A particle in a heptomino

A · · · ·
B C D E F
G · · · ·

A to G are unit squares. Bound the lowest eigenvalue λ of the continuum −∇² in the lettered region, with ψ = 0 on its walls. How is the kinetic energy shared between the directions?

Bounds, including the ranges in percent, are rounded outwards (lower ones down, upper ones up). Gaps and those ranges come from the printed bounds.

Enlarging the region lowers λ, so the enclosing 5×3 box gives λ ≥ π²(1/25 + 1/9) ≥ 1.491. Rounding it into a disc of the same area 7 also lowers it (Faber–Krahn), so λ ≥ 2.4048²π/7 ≥ 2.595. Along a wall-to-wall chord of length ℓ, the kinetic energy is at least π²/ℓ² per unit probability. Summed over the axis-parallel chords through a point, 1/ℓ² is 1/25 + 1/9 = 34/225 in B; 1/25 + 1 = 26/25 in C, D, E and F; 1/9 + 1 = 10/9 in A and G. So λ ≥ 34π²/225 ≥ 1.491.

The inscribed 5×1 rectangle BCDEF gives λ ≤ 26π²/25 ≤ 10.27. A better trial state mixes the normalized ground states of two rectangles, each extended by zero: u₁ on BCDEF (5×1, level 10.27) and u₂ on ABG (1×3, level 10.97). Where they overlap, (∫uᵢuⱼ, ∫∇uᵢ·∇uⱼ) is (0.124, 0.187) for u₁u₂. These are rounded to the safe side, and ψ = 10u₁ + 7u₂ has ∫ψ² ≥ 166.36 and ∫|∇ψ|² ≤ 1590.71, so λ ≤ 9.562.

Hersch's method gives each shared edge its own number p, and adds p∫ψ² over that edge to the energy on one side and −p∫ψ² on the other, which changes nothing in total. Each square then separates into intervals with these Robin coefficients at their ends (∞ at walls), and λ is at least the lowest square's level. The table gives each interval's two coefficients and its ground state, with rounded constants and coordinates measured within the square, and adds up the exact levels, each rounded down.

square | x ends: ground state | y ends: ground state | level ≥
A | (∞, ∞): sin(πx) | (−1.7, ∞): sinh(1.55(1−y)) | 9.86 − 2.42 = 7.44
B | (∞, 1.5): sin(2.17x) | (1.7, 1.7): cos(1.62y − 0.81) | 4.72 + 2.62 = 7.34
C | (−1.5, 1.5): exp(−1.5x) | (∞, ∞): sin(πy) | −2.25 + 9.86 = 7.61
D | (−1.5, 1.5): exp(−1.5x) | (∞, ∞): sin(πy) | −2.25 + 9.86 = 7.61
E | (−1.5, 1.7): sinh(1.49(1−x) + 1.4) | (∞, ∞): sin(πy) | −2.23 + 9.86 = 7.63
F | (−1.7, ∞): sinh(1.55(1−x)) | (∞, ∞): sin(πy) | −2.42 + 9.86 = 7.44
G | (∞, ∞): sin(πx) | (∞, −1.7): sinh(1.55y) | 9.86 − 2.42 = 7.44

Hence λ ≥ 7.34, set by B. Subdividing tightens this. Each row below uses the optimal p on its grid for the lower bound, and Rayleigh–Ritz with piecewise biquadratic functions for the upper one. Graded parts grow as 1:3:5:… from both ends.

parts per side | numbers p | functions | lower | upper | gap/upper | time
1 | 6 | 13 | 7.42 | 8.31 | 11% | 7 ms
2 equal | 40 | 81 | 7.53 | 8.18 | 7.9% | 10 ms
4 equal | 192 | 385 | 7.77 | 8.10 | 4.1% | 30 ms
8 equal | 832 | 1665 | 7.92 | 8.08 | 2.0% | 80 ms
8 graded | 832 | 1665 | 7.993 | 8.060 | 0.83% | 80 ms
16 graded | 3456 | 6913 | 8.038 | 8.058 | 0.25% | 0.4 s

The certificate's 7.34 closes 87% of the gap between Faber–Krahn's 2.595 and the upper bound 8.058.

Let T be the ground state's kinetic energy along the x axis. Multiplying that term by t is the same as dividing lengths along the axis by √t, and the new level is at most 8.058 + (t − 1)T.

t | lower | upper | hence
0.25 | 3.2682 | 3.2757 | T ≤ 6.39
0.64 | 6.071 | 6.094 | T ≤ 5.52
0.81 | 7.075 | 7.104 | T ≤ 5.18
1.21 | 8.850 | 8.884 | T ≥ 3.77
1.44 | 9.484 | 9.514 | T ≥ 3.24
4 | 11.278 | 11.285 | T ≥ 1.07

With 8.038 ≤ λ ≤ 8.058, T is 46% to 65% of λ along x (the best trial state has 56.0%).